Positive kernels for the spin-½ chain with Heisenberg couplings (1/3)^(r − 1) and short-range Ising bonds

Each site n ∈ ℤ has a spin Sₙ of length ½ (ħ = 1), and

H = Σₙ Σᵣ J(r) Sₙ·Sₙ₊ᵣ + Σₙ [0.5 SᶻₙSᶻₙ₊₁],

with J(r) = (1/3)^(r − 1) for every r ≥ 1. Bound the ground-state energy per site, e, with no cut-off on the range.

Bounds are rounded outwards (lower ones down, upper ones up), and each term of a lower bound, such as the self-energy, is rounded down. Gaps and percentages come from the printed numbers.

For a block of ℓ adjacent spins with total spin T, let Q(ℓ) = T² ≥ 0. Summed over positions, it holds each pair at distance r < ℓ with weight 2(ℓ − r), and each Sₙ² with weight ℓ. Since J = 1, 1/3, 1/9, 1/27, 1/81, 1/243, … is convex, the numbers a(ℓ) = [J(ℓ − 1) − 2J(ℓ) + J(ℓ + 1)]/2 are positive: a(4) = 2/81, a(5) = 2/243, a(6) = 2/729, a(7) = 2/2187, …. Per site, the sum of a(ℓ)Q(ℓ) over ℓ ≥ 4 is ½G(0) Sₙ² + Σᵣ G(r) Sₙ·Sₙ₊ᵣ, where G equals J for r ≥ 3 and continues inwards along a straight line, G(2) = 5/27, G(1) = 7/27 and G(0) = 1/3. G is called a positive kernel because this operator is nonnegative. Odd blocks have half-integer spin and Q ≥ 3/4, so it is even at least (3/4)[a(5) + a(7) + …] ≥ 0.0069.

Taking that operator out of H leaves J − G = 20/27 at r = 1 and 4/27 at r = 2, the short-range terms, and the self-energy −(1/6) Sₙ² = −1/8. Apart from that constant, this is the sum of the translates of

K = (10/27) (S₁·S₂ + S₂·S₃) + (4/27) S₁·S₃ + (1/4) (Sᶻ₁Sᶻ₂ + Sᶻ₂Sᶻ₃),

and so at least K's lowest level per site. The sectors of K begin at −0.42243 for total Sᶻ = ±½ (3 states) and 25/72 ≈ 0.347 for ±3/2 (1). So e ≥ −0.4225 − 0.125 + 0.0069 = −0.5406.

A matrix-product state of bond dimension 24, with blocks of over 49 spins bounded piecewise by Cauchy–Schwarz, gives e ≤ −0.476. It has ⟨Q(4)⟩ = 0.79, ⟨Q(5)⟩ = 0.92, ⟨Q(6)⟩ = 0.89, ⟨Q(7)⟩ = 1.00 and ⟨Q(12)⟩ = 1.11. Its Σ a(ℓ)[⟨Q(ℓ)⟩ − min Q(ℓ)] over 4 ≤ ℓ ≤ 49 is 0.024, which is 37% of the gap from −0.476 down to −0.5406.

Using only blocks with ℓ ≥ 6 gives G(0), …, G(4) ≈ 0.0535, 0.0453, 0.0370, 0.0288, 0.02058, so J − G ≈ 0.9547, 0.2963, 0.0823, 0.0165. Sharing each remaining term unevenly among its copies on five spins gives

K = 0.15 S₁·S₂ + 0.32735 S₂·S₃ + 0.32735 S₃·S₄ + 0.15 S₄·S₅ + 0.05 S₁·S₃ + 0.1963 S₂·S₄ + 0.05 S₃·S₅ + 0.04115 S₁·S₄ + 0.04115 S₂·S₅ + 0.0165 S₁·S₅ + 0.05 Sᶻ₁Sᶻ₂ + 0.2 Sᶻ₂Sᶻ₃ + 0.2 Sᶻ₃Sᶻ₄ + 0.05 Sᶻ₄Sᶻ₅.

The sectors of K begin at −0.4835 for total Sᶻ = ±½, −0.270 for ±3/2 and 0.46245 for ±5/2. So e ≥ −0.4835 − 0.0201 (self-energy) + 0.0007 (odd blocks) − 0.0001 (rounding of the couplings) = −0.503.

Below, couplings that fit in a cluster are bounded by minimizing over density matrices with equal left and right marginals. The longer ones are each set to their least value, −0.75 J(r), or absorbed in a kernel that equals J at those distances. It is the straight line, or an optimized one that may hold any squares of weighted sums of 25 adjacent spins and reweight the odd blocks. A gap is the distance to −0.476 as a fraction of |e| ≈ 0.476.

spins | ΣJ beyond the cluster | bond by bond | gap | straight line | gap | optimized | gap | its time
3 | 0.17 | −0.630 | 32% | −0.5405 | 14% | −0.539 | 13% | 0.1 s
4 | 0.056 | −0.602 | 26% | −0.540 | 13% | −0.539 | 13% | 0.1 s
5 | 0.019 | −0.513 | 7.8% | −0.503 | 5.7% | −0.503 | 5.7% | 0.2 s
6 | 0.0062 | −0.510 | 7.1% | −0.503 | 5.7% | −0.503 | 5.7% | 0.2 s
7 | 0.0021 | −0.492 | 3.4% | −0.491 | 3.2% | −0.491 | 3.2% | 0.4 s
8 | 0.00069 | −0.492 | 3.4% | −0.491 | 3.2% | −0.491 | 3.2% | 3 s

Altogether −0.491 ≤ e ≤ −0.476. The lower bound comes from the table's optimized entry for eight spins, by a separate certificate that is not printed. On eight spins the treatment of the far bonds hardly matters. The kernels there, and the uncertified means of Sₙ·Sₙ₊ᵣ, are:

r | J | straight-line G | optimized G | mean with the optimized G | in the trial state
0 | – | 0.00290 | 0.00345 | – | –
1 | 1.0 | 0.00259 | 0.00298 | −0.451 | −0.438
2 | 0.33 | 0.00229 | 0.00271 | 0.185 | 0.170
3 | 0.11 | 0.00198 | 0.00231 | −0.171 | −0.135
4 | 0.037 | 0.00168 | 0.00195 | 0.137 | 0.096
5 | 0.012 | 0.00137 | 0.00159 | −0.171 | −0.085
6 | 0.0041 | 0.00107 | 0.00120 | 0.185 | 0.070
7 | 0.0014 | 0.00076 | 0.00088 | −0.451 | −0.065